Two electrons in an elliptic quantum dot in a magnetic field

Two electrons in a trap with frequencies 1 and 1.8, and a magnetic field of cyclotron frequency 0.5, have the relative Hamiltonian H = p² + ¼[1.0625x² + 3.3025y²] − 0.25L + λ/r on ℝ², in oscillator units, with λ = 2 and L the angular momentum. E₁ ≤ E₂ ≤ … are its triplet levels that are odd under inversion.

Bounds, including ρ, are rounded outwards (lower ones down, upper ones up), and the starting bound on E₅ is lowered by a further 0.001. Gaps come from the printed numbers.

At λ = 0 the modes have frequencies ½[√(2.8² + 0.5²) ∓ √(0.8² + 0.5²)], so the levels 0.95045(i + ½) + 1.89385(j + ½), with i + j odd, begin with 2.3726 at (1, 0), 3.3160 at (0, 1), 4.2735 at (3, 0), 5.2169 at (2, 1) and 6.1603 at (1, 2). The tangent 2/r ≥ 3/2.1 − r²/2.1³ takes 0.43192 off each squared trap frequency, leaving modes 0.7157 and 1.7646. So E₁ ≥ 3.384 from 1.4286 + 1.5 × 0.7157 + 0.5 × 1.7646 and E₂ ≥ 4.433 from 1.4286 + 0.5 × 0.7157 + 1.5 × 1.7646.

Trial functions are rᵏ exp(ilθ) exp(−0.35r²), with θ the angle from the x axis and |l| ≤ k ≤ D. H sends rᵏ to (l² − k²)rᵏ⁻² + λrᵏ⁻¹ + (1.4k + 1.4 − 0.25l)rᵏ + (0.335625 − 0.56 cos²θ)rᵏ⁺², and between l = −1, 1 and 3, cos²θ has diagonal 1/2, 1/2, 1/2 and couplings 1/4 and 1/4.

Levels rise with λ, and if Eₙ₊₁ ≥ ρ, a state with mean η < ρ and variance σ² proves Eₙ ≥ η − σ²/(ρ − η). So start from E₅ ≥ 6.159, and raise λ while the Ritz value of E₄ (D = 28) stays under that.
λ | Ritz values just below η | η − σ²/(ρ − η) | from here on
1.7 | 3.44, 4.54, 5.13 | 6.0728 − (3.1×10⁻¹⁵)/(6.159 − 6.0728) | E₄ ≥ 6.072

At λ = 2, take ρ = 6.072. On the lowest three Ritz vectors, each negative eigenvalue μ of H − ρ against (H − ρ)² gives one of Lehmann's lower bounds ρ + 1/μ, from E₃ down. E₁'s gap is relative to its Coulomb shift 1.24.
D | functions | E₃ | E₂ | E₁ | σ² for E₁ | gap | time
4 | 12 | [4.71, 5.58] | [4.03, 4.75] | [3.50, 3.63] | 0.073 | 10% | 9 ms
6 | 24 | [5.06, 5.33] | [4.7279, 4.7341] | [3.6066, 3.6103] | 0.0076 | 0.30% | 10 ms
8 | 40 | [5.244, 5.285] | [4.73252, 4.73300] | [3.60886, 3.60912] | 0.00058 | 0.021% | 20 ms
12 | 84 | [5.27891, 5.27928] | [4.7329093, 4.7329116] | [3.60904213, 3.60904297] | 2.0×10⁻⁶ | 6.8×10⁻⁵% | 40 ms
16 | 144 | [5.2792484, 5.2792501] | [4.732911265, 4.732911273] | [3.609042807, 3.609042810] | 5.0×10⁻⁹ | 2.4×10⁻⁷% | 90 ms
For E₁ alone, ρ = 4.433 would have served too. E₁'s trial state has weights 0.0002, 0.0094, 0.2466, 0.6762, 0.0637, 0.0037, 0.0002 in l = −5, −3, −1, 1, 3, 5, 7, and under 0.0001 in each other l.